Degenerate orbitals and ferromagnetism on a graph of eight sites and 15 bonds

N electrons have the one-particle Hamiltonian T for each spin, and a repulsion U > 0 on every site. Find the lowest eigenvalue E₀ and all ground states for
  (a) T = (−c₁†c₂ − c₁†c₃ + c₁†c₄ + c₂†c₃ − c₂†c₅ + c₂†c₆ − c₃†c₄ − c₃†c₅ + c₃†c₆ − c₄†c₇ − c₅†c₆ + c₅†c₈ + c₆†c₇ + c₆†c₈ + c₇†c₈ + h.c.); N = 2
  (b) T = (c₁†c₂ + c₁†c₃ + c₁†c₄ + c₂†c₃ + c₂†c₅ + c₂†c₆ + c₃†c₄ + c₃†c₅ + c₃†c₆ + c₄†c₇ + c₅†c₆ + c₅†c₈ + c₆†c₇ + c₆†c₈ + c₇†c₈ + h.c.); N = 2
  (c) T = (−c₁†c₂ + c₁†c₃ − c₁†c₄ + c₂†c₃ − c₂†c₅ − c₂†c₆ − c₃†c₄ − c₃†c₅ − c₃†c₆ + c₄†c₇ + c₅†c₆ + c₅†c₈ + c₆†c₇ + c₆†c₈ + c₇†c₈ + h.c.); N = 2
  (d) T = (c₁†c₂ + c₁†c₃ + c₁†c₄ + c₂†c₃ + c₂†c₅ + c₂†c₆ + c₃†c₄ + c₃†c₅ + c₃†c₆ − c₄†c₇ + c₅†c₆ + c₅†c₈ + c₆†c₇ + c₆†c₈ + c₇†c₈ + h.c.); N = 2

(a) With b = c₁ − c₂, c₁ − c₃ + c₄, c₂ + c₃ − c₅ + c₆, c₄ − c₇, c₅ + c₈, c₆ + c₇ + c₈, Σ b†b has T's hoppings and the diagonal (2, 2, 2, 2, 2, 2, 2, 2). So T = Σ b†b − 2Σ c†c, and as the squares and the repulsion are nonnegative, E₀ ≥ −2N = −4. Equality requires that no site is doubly occupied, and that all electrons are in orbitals that every b annihilates. These are spanned by
  φ₁ = (0, 0, 1, 1, 0, −1, 1, 0)
  φ₂ = (0, 0, 0, 0, −1, −1, 0, 1)
Filling each with spin up reaches the bound. Sites 7 and 8 belong to one orbital each, so in a ground state each orbital has just one electron. Where two orbitals overlap, avoiding double occupancy then makes their spins symmetric (Mielke and Tasaki). Overlaps link φ₁ and φ₂ at site 6, so the ground states are one multiplet of spin 1, at E₀ = −4.

(b) With b = c₁ + c₂, c₁ + c₃ + c₄, c₂ + c₃ + c₅ + c₆, c₄ + c₇, c₅ + c₈, c₆ + c₇ + c₈, Σ b†b has T's hoppings and the diagonal (2, 2, 2, 2, 2, 2, 2, 2). So T = Σ b†b − 2Σ c†c, and E₀ ≥ −2N = −4. The null orbitals are
  φ₁ = (0, 0, 1, −1, 0, −1, 1, 0)
  φ₂ = (−1, 1, 1, 0, −1, −1, 0, 1)
Sites 7 and 8 belong to one orbital each. Some of the overlaps link φ₁ and φ₂ at site 3, so the ground states are one multiplet of spin 1, at E₀ = −4.

(c) With b = c₁ − c₂, c₁ + c₃ − c₄, c₂ + c₃ − c₅ − c₆, c₄ + c₇, c₅ + c₈, c₆ + c₇ + c₈, Σ b†b has T's hoppings and the diagonal (2, 2, 2, 2, 2, 2, 2, 2). So T = Σ b†b − 2Σ c†c, and E₀ ≥ −2N = −4. The null orbitals are
  φ₁ = (−1, −1, 1, 0, 0, 0, 0, 0)
  φ₂ = (−1, −1, 0, −1, 0, −1, 1, 0)
Sites 3 and 7 belong to one orbital each. Some of the overlaps link φ₁ and φ₂ at site 1, so the ground states are one multiplet of spin 1, at E₀ = −4.

(d) With b = c₁ + c₂, c₁ + c₃ + c₄, c₂ + c₃ + c₅ + c₆, c₄ − c₇, c₅ + c₈, c₆ + c₇ + c₈, Σ b†b has T's hoppings and the diagonal (2, 2, 2, 2, 2, 2, 2, 2). So T = Σ b†b − 2Σ c†c, and E₀ ≥ −2N = −4. The null orbitals are
  φ₁ = (−1, 1, 0, 1, 0, −1, 1, 0)
  φ₂ = (−1, 1, 1, 0, −1, −1, 0, 1)
Sites 7 and 8 belong to one orbital each. Some of the overlaps link φ₁ and φ₂ at site 1, so the ground states are one multiplet of spin 1, at E₀ = −4.